H₇⁶⁺ as a centred hexagon: a lower bound from the local energy, built term by term

An electron moves around these fixed nuclei, with positions (x, y, z) in bohr:
  1: charge 1 at (0, 0, 0)
  2: charge 1 at (1.8, 0, 0)
  3: charge 1 at (0.9, 1.56, 0)
  4: charge 1 at (−0.9, 1.56, 0)
  5: charge 1 at (−1.8, 0, 0)
  6: charge 1 at (−0.9, −1.56, 0)
  7: charge 1 at (0.9, −1.56, 0)
E is the ground-state energy. In atomic units, without the constant repulsion between the nuclei, H = −∇²/2 + V, where V is the sum over the nuclei of −(charge)/(distance from the nucleus). Write Δ for ∇².
A variational calculation with many Gaussians gives E ≈ −3.8063 (computed). The task is to prove a lower bound without a basis set.

Terms that are alike share a coefficient, and are written as sums:
  Σ is over all the nuclei
  Σ_A is over nucleus 1
  Σ_B is over nuclei 2, 3, 4, 5, 6 and 7
  Σ_K is over the pairs (1, 2), (1, 3), (1, 4), (1, 5), (1, 6) and (1, 7), 1.8 apart
  Σ_L is over the pairs (2, 3), (2, 7), (3, 4), (4, 5), (5, 6) and (6, 7), 1.8 apart
  Σ_T is over the triples (1, 2, 3), (1, 2, 7), (1, 3, 4), (1, 4, 5), (1, 5, 6) and (1, 6, 7)
Inside a sum, a, b and d are the electron's distances from the first, second and third nucleus. So |∇a| = 1 and Δa = 2/a, and c = ∇a·∇b is the cosine of the angle between the directions to the two nuclei. Also r² = x² + y² + z².

The local energy of φ = exp(−S) is
  W = Hφ/φ = V + ΔS/2 − |∇S|²/2.
For any state ψ, integration by parts gives ⟨ψ|H − W|ψ⟩ = ∫|∇ψ − ψ∇φ/φ|²/2 ≥ 0, so E ≥ inf W (Barta's inequality). Here S must be finite inside the region. It may have cusps, but no kink across a surface, which would add a delta function to W. W is concave in the coefficients of S, so optimizing them is a convex problem with one constraint for each configuration, and only a few constraints are active. Adding a multiple of f to S changes W at the rate Δf/2 − ∇S·∇f. It can raise the best bound by at most its coefficient times the sum of these rates, weighted by the active constraints' Lagrange multipliers. Limits are for ε → 0⁺. Where W diverges, the constraint is that its leading coefficient is not negative, and the rates are those of that coefficient. The rates use the printed coefficients. Multipliers and optimized values are only computed. The multipliers add up to 1, apart from those where W diverges, and negligible ones are left out. “Proved” means that W ≥ the bound was verified for all configurations by interval arithmetic on boxes, with 1/r as a coordinate far away, and with each pole bounded through its coefficient. Proved bounds are rounded down, and the gaps and their percentages come from the bounds and E as printed.

Start with S = α Σ_A(a) + β Σ_B(a), a product of orbitals on all the nuclei. W's poles at the nuclei must not be negative, so α ≥ 1 and β ≥ 1. But far away all the ∇a are parallel, so |∇S|² tends to at least 49, and the best bound is only −49/2. S needs each cusp only near its own nucleus.

Each new term comes from a scan of simple ones, with additive constants sized from the variational calculation. Every candidate in turn is added, with all the coefficients roughly optimized, and one is picked by how close its bound comes to the computed E, with a penalty for a long formula. The other candidates shown are sampled afterwards, favouring those that gain, but leaving out any that beat it or nearly tie. Pairs of the candidates shown are tried too, though some may be skipped. A pair is kept only if it looks clearly better than those tried that include the term picked and have no tiny coefficient. The search also tries dropping a term that it added earlier. These tries are reported only when they are adopted.

Round 1. About 130 candidates are tried for a term γf, including these:
  f = z²/(0.3 + r²)², Δf = 2/(0.3 + r²)² − 28z²/(0.3 + r²)³ + 24r²z²/(0.3 + r²)⁴.
  f = Σ_K(ln(3 + ab)), Δf = Σ_K(2a/(b(3 + ab)) + 2b/(a(3 + ab)) + 2c/(3 + ab) − a²/(3 + ab)² − b²/(3 + ab)² − 2abc/(3 + ab)²).
  f = ln(2 Σ_A(exp(−1.2a)) + Σ_B(exp(−1.2a))).
  f = Σ_B(ln(3 + a²)), Δf = Σ_B(6/(3 + a²) − 4a²/(3 + a²)²).
With all the coefficients optimized again:
  f | best γ | bound
  z²/(0.3 + r²)² | no gain (meaning under about 1% of what is left to gain)
  Σ_K(ln(3 + ab)) | 1.5 | −4.14
  ln(2 Σ_A(exp(−1.2a)) + Σ_B(exp(−1.2a))) | −1.1 | −3.89
  Σ_B(ln(3 + a²)) | no gain
Keep ln(2 Σ_A(exp(−1.2a)) + Σ_B(exp(−1.2a))), so that S = α Σ_A(a) + β Σ_B(a) + γ ln(2 Σ_A(exp(−1.2a)) + Σ_B(exp(−1.2a))).
With γ = −1.14, β = 0.15 and α = −0.008, E ≥ −3.891 is proved, which leaves a gap of 0.085 to the computed E.
At the optimum, the active constraints are:
  (1) (0.37, 0.21, 0.54), 0.69 from nucleus 1: multiplier 0.84
  (2) (2.12, 0, 0), 0.32 from nucleus 2: multiplier 0.16

Round 2. About 100 candidates are tried for a term δf, including these:
  f = z²/(1 + r²)², Δf = 2/(1 + r²)² − 28z²/(1 + r²)³ + 24r²z²/(1 + r²)⁴.
  f = ln(0.5 Σ_A(exp(−2a)) + Σ_B(exp(−2a))).
  f = 1/(0.3 + r²), Δf = 8r²/(0.3 + r²)³ − 6/(0.3 + r²)².
  f = Σ_K((a − b)²), Δf = Σ_K(12 − 4a/b − 4b/a − 4c).
  f = Σ_L((a − b)²/(a + b)²), Δf = Σ_L(4(a − b)/(a(a + b)²) − 4(a − b)/(b(a + b)²) + 4(1 − c)/(a + b)² − 4(a − b)²/(a(a + b)³) − 4(a − b)²/(b(a + b)³) + 12(1 + c)(a − b)²/(a + b)⁴).
With all the coefficients optimized again:
  f | rates at (1), (2) | weighted sum | best δ | bound
  z²/(1 + r²)² | −0.70, 0.033 | −0.58 | −0.018 | −3.884
  ln(0.5 Σ_A(exp(−2a)) + Σ_B(exp(−2a))) | 0.72, −1.8 | 0.32 | 0.12 | −3.862
  1/(0.3 + r²) | 1.7, 0.40 | 1.5 | 0.025 | −3.872
  Σ_K((a − b)²) | 5.1, −8.6 | 2.9 | 0.010 | −3.875
  Σ_L((a − b)²/(a + b)²) | 0.34, −0.41 | 0.22 | 0.010 | −3.887
Keep ln(0.5 Σ_A(exp(−2a)) + Σ_B(exp(−2a))), so that S = α Σ_A(a) + β Σ_B(a) + γ ln(2 Σ_A(exp(−1.2a)) + Σ_B(exp(−1.2a))) + δ ln(0.5 Σ_A(exp(−2a)) + Σ_B(exp(−2a))).
With δ = 0.12, γ = −1.45, β = 0.147 and α = −0.11, E ≥ −3.864 is proved, which leaves a gap of 0.058.
At the optimum, the active constraints are:
  (1) (1, 0, 0.4), 0.89 from nucleus 2: multiplier 0.46
  (2) (0, 0, 0.55), 0.55 from nucleus 1: multiplier 0.37
  (3) (2.22, 0, 0), 0.42 from nucleus 2: multiplier 0.17
  (4) (ε, 0, 0), on nucleus 1: εW → α − 0.892γ − 1.51δ − 1 (to three digits), multiplier 0.026

Round 3. About 100 candidates are tried for a term ηf, including these:
  f = Σ_T(abd/(a + b + d)³).
  f = z²/(1 + r²)².
  f = Σ_B(ln(0.3 + a)), Δf = Σ_B(2/(a(0.3 + a)) − 1/(0.3 + a)²).
  f = Σ_L(ln(a² + b²)), Δf = Σ_L(12/(a² + b²) − 4a²/(a² + b²)² − 4b²/(a² + b²)² − 8abc/(a² + b²)²).
  f = Σ_A(ln(3 + a²)), Δf = Σ_A(6/(3 + a²) − 4a²/(3 + a²)²).
  f = Σ_K(ab/(a + b)), Δf = Σ_K(2a/(b(a + b)) + 2b/(a(a + b)) + 2c/(a + b) − 2a(2 + c)/(a + b)² − 2b(2 + c)/(a + b)² + 4ab(1 + c)/(a + b)³).
With all the coefficients optimized again:
  f | rates at (1), (2), (3), (4) | weighted sum | best η | bound
  Σ_T(abd/(a + b + d)³) | −0.068, −0.054, −0.031, 0.42 | −0.046 | −0.059 | −3.860
  z²/(1 + r²)² | 0.038, −1.4, 0.028, 0 | −0.50 | −0.013 | −3.859
  Σ_B(ln(0.3 + a)) | 0.53, −0.18, −2.7, 0 | −0.28 | −0.036 | −3.854
  Σ_L(ln(a² + b²)) | 1.3, 0.12, −5.4, 0 | −0.28 | −0.0099 | −3.860
  Σ_A(ln(3 + a²)) | 0.14, 0.43, −0.91, 0 | 0.069 | 0.041 | −3.860
  Σ_K(ab/(a + b)) | −0.29, 0.70, −3.8, 6.0 | −0.36 | −0.0047 | −3.861
Keep Σ_B(ln(0.3 + a)), so that S = α Σ_A(a) + β Σ_B(a) + γ ln(2 Σ_A(exp(−1.2a)) + Σ_B(exp(−1.2a))) + δ ln(0.5 Σ_A(exp(−2a)) + Σ_B(exp(−2a))) + η Σ_B(ln(0.3 + a)).
With η = −0.04, δ = 0.113, γ = −1.49, β = 0.17 and α = −0.155, E ≥ −3.856 is proved, which leaves a gap of 0.050.
At the optimum, the active constraints are:
  (1) (0.94, 0, 0.37), 0.94 from nucleus 2: multiplier 0.61
  (2) (0, 0, 0.63), 0.63 from nucleus 1: multiplier 0.23
  (3) (2.36, 0, 0), 0.56 from nucleus 2: multiplier 0.16
  (4) (ε, 0, 0), on nucleus 1: εW → α − 0.892γ − 1.51δ − 1 (to three digits), multiplier 0.12
  (5) (1.8 + ε, 0, 0), on nucleus 2: εW → β − 0.789γ − 1.86δ + 3.33η − 1 (to three digits), multiplier 0.078

Round 4. About 80 candidates are tried for a term ζf, including these:
  f = ln(1.5 Σ_A(exp(−2a)) + Σ_B(exp(−2a))).
  f = ln(Σ(1/(0.5 + a²))), for which, with m for the sum, ∇m = Σ((−2a/(0.5 + a²)²)∇a), Δm = Σ(8a²/(0.5 + a²)³ − 6/(0.5 + a²)²) and Δf = Δm/m − |∇m|²/m².
  f = 1/Σ(1/(0.5 + a)), for which, with m for the sum, ∇m = Σ((−1/(0.5 + a)²)∇a), Δm = Σ(2/(0.5 + a)³ − 2/(a(0.5 + a)²)) and Δf = 2|∇m|²/m³ − Δm/m².
  f = ln(Σ(a)), for which, with m for the sum, ∇m = Σ((1)∇a), Δm = Σ(2/a) and Δf = Δm/m − |∇m|²/m².
  f = Σ_T(abd/(a + b + d)³).
  f = Σ_B(1/(0.3 + a²)), Δf = Σ_B(8a²/(0.3 + a²)³ − 6/(0.3 + a²)²).
  f = Σ_L(1/(a² + b²)), Δf = Σ_L(−12/(a² + b²)² + 8a²/(a² + b²)³ + 8b²/(a² + b²)³ + 16abc/(a² + b²)³).
With all the coefficients optimized again:
  f | rates at (1), (2), (3), (4), (5) | weighted sum | best ζ | bound
  ln(1.5 Σ_A(exp(−2a)) + Σ_B(exp(−2a))) | 0.49, 0.12, 0.90, −1.8, −1.8 | 0.11 | 0.0095 | −3.854
  ln(Σ(1/(0.5 + a²))) | 0.11, 0.19, 0.60, 0, 0 | 0.21 | 0.070 | −3.851
  1/Σ(1/(0.5 + a)) | 0.00241, −0.0383, −0.181, 0.188, 0.238 | 0.0048 | no gain
  ln(Σ(a)) | 0.106, 0.0379, −0.535, 0.0926, 0.0656 | 0.0040 | no gain
  Σ_T(abd/(a + b + d)³) | −0.076, −0.084, −0.050, 0.42, 0.14 | −0.012 | no gain
  Σ_B(1/(0.3 + a²)) | 0.029, 0.91, 4.5, 0, 0 | 0.95 | 0.0071 | −3.849
  Σ_L(1/(a² + b²)) | −0.13, 0.40, 0.86, 0, 0 | 0.15 | 0.011 | −3.853
Some of their pairs, including the one that looked best, as ζf + κg:
  f | g | best ζ, κ | bound
  1/Σ(1/(0.5 + a)) | Σ_T(abd/(a + b + d)³) | 2.3, −1.3 | −3.838
  ln(Σ(1/(0.5 + a²))) | Σ_B(1/(0.3 + a²)) | 0.011, 0.0071 | −3.848
  ln(Σ(a)) | Σ_B(1/(0.3 + a²)) | 0.044, 0.0070 | −3.849
  Σ_T(abd/(a + b + d)³) | Σ_L(1/(a² + b²)) | −0.10, 0.026 | −3.852
Keep 1/Σ(1/(0.5 + a)) and Σ_T(abd/(a + b + d)³), so that S = α Σ_A(a) + β Σ_B(a) + γ ln(2 Σ_A(exp(−1.2a)) + Σ_B(exp(−1.2a))) + δ ln(0.5 Σ_A(exp(−2a)) + Σ_B(exp(−2a))) + η Σ_B(ln(0.3 + a)) + ζ/Σ(1/(0.5 + a)) + κ Σ_T(abd/(a + b + d)³).
With κ = −1.3, ζ = 2.4, η = −0.1, δ = 0.008, γ = −1.09, β = 0.1116 and α = 0.151, E ≥ −3.841 is proved, which leaves a gap of 0.035.
At the optimum, the active constraints are:
  (1) (0.81, 0.46, 0.49), 1.1 from nucleus 1: multiplier 0.45
  (2) (1, 0, 0), 0.80 from nucleus 2: multiplier 0.18
  (3) (2.4, 0, 0), 0.60 from nucleus 2: multiplier 0.17
  (4) (1, 0.5, 0), 0.94 from nucleus 2: multiplier 0.16
  (5) (0.09, 0.12, 0), 0.15 from nucleus 1: multiplier 0.04
  (6) (1.8 + ε, 0, 0), on nucleus 2: εW → β − 0.789γ − 1.86δ + 3.33η + 0.238ζ + 0.139κ − 1 (to three digits), multiplier 0.027

Round 5. The term ln(0.5 Σ_A(exp(−2a)) + Σ_B(exp(−2a))) now adds little, as the others alone can reach −3.839.
Drop it, so that S = α Σ_A(a) + β Σ_B(a) + γ ln(2 Σ_A(exp(−1.2a)) + Σ_B(exp(−1.2a))) + η Σ_B(ln(0.3 + a)) + ζ/Σ(1/(0.5 + a)) + κ Σ_T(abd/(a + b + d)³).
With κ = −1.3, ζ = 2.4, η = −0.1, γ = −1.07, β = 0.1117 and α = 0.157, E ≥ −3.84 is proved, which leaves a gap of 0.034.
At the optimum, the active constraints are:
  (1) (1, 0.5, 0), 0.94 from nucleus 2: multiplier 0.4
  (2) (0.8, 0.4, 0.5), 1.0 from nucleus 1: multiplier 0.38
  (3) (2.4, 0, 0), 0.60 from nucleus 2: multiplier 0.17
  (4) (0, 0.16, 0), 0.16 from nucleus 1: multiplier 0.05
  (5) (1.8 + ε, 0, 0), on nucleus 2: εW → β − 0.789γ + 3.33η + 0.238ζ + 0.139κ − 1 (to three digits), multiplier 0.03

Round 6. About 50 candidates are tried for a term δf, including these:
  f = 1/(1 + r²), Δf = 8r²/(1 + r²)³ − 6/(1 + r²)².
  f = z²/(0.3 + r²), Δf = 2/(0.3 + r²) − 14z²/(0.3 + r²)² + 8r²z²/(0.3 + r²)³.
  f = Σ_B(1/(0.3 + a²)).
  f = Σ_L((a − b)²/(a + b)²).
  f = Σ_K(1/(a + b)), Δf = Σ_K(−2/(a(a + b)²) − 2/(b(a + b)²) + 4(1 + c)/(a + b)³).
  f = Σ_K(a/(a + b)), Δf = Σ_K(2/(a(a + b)) − 2(2 + c)/(a + b)² − 2a/(b(a + b)²) + 4a(1 + c)/(a + b)³).
  f = z²/(3 + r²), Δf = 2/(3 + r²) − 14z²/(3 + r²)² + 8r²z²/(3 + r²)³.
With all the coefficients optimized again:
  f | rates at (1), (2), (3), (4), (5) | weighted sum | best δ | bound
  1/(1 + r²) | 0.19, 0.27, 0.23, −2.5, 0 | 0.093 | 0.10 | −3.834
  z²/(0.3 + r²) | 0.65, −0.10, 0.17, 3.1, 0 | 0.41 | 0.0087 | −3.837
  Σ_B(1/(0.3 + a²)) | −0.39, 0.56, 4.6, 0.19, 0 | 0.85 | 0.0090 | −3.833
  Σ_L((a − b)²/(a + b)²) | 0.41, 0.34, 1.3, 0.40, −4.4 | 0.40 | 0.024 | −3.836
  Σ_K(1/(a + b)) | −0.11, 0.37, 1.0, −7.7, −0.31 | −0.13 | −0.027 | −3.837
  Σ_K(a/(a + b)) | −0.678, −0.608, −0.193, 13.4, −0.556 | 0.12 | 0.046 | −3.836
  z²/(3 + r²) | 0.24, −0.011, 0.11, 0.33, 0 | 0.13 | 0.037 | −3.836
Keep Σ_B(1/(0.3 + a²)), so that S = α Σ_A(a) + β Σ_B(a) + γ ln(2 Σ_A(exp(−1.2a)) + Σ_B(exp(−1.2a))) + η Σ_B(ln(0.3 + a)) + ζ/Σ(1/(0.5 + a)) + κ Σ_T(abd/(a + b + d)³) + δ Σ_B(1/(0.3 + a²)).
With δ = 0.009, κ = −1.2, ζ = 2.3, η = −0.094, γ = −1.074, β = 0.12 and α = 0.135, E ≥ −3.834 is proved, which leaves a gap of 0.028.

In all, S = 0.135 Σ_A(a) + 0.12 Σ_B(a) − 1.074 ln(2 Σ_A(exp(−1.2a)) + Σ_B(exp(−1.2a))) − 0.094 Σ_B(ln(0.3 + a)) + 2.3/Σ(1/(0.5 + a)) − 1.2 Σ_T(abd/(a + b + d)³) + 0.009 Σ_B(1/(0.3 + a²))
gives E ≥ −3.834. The gap is 0.73% of the binding energy, −E.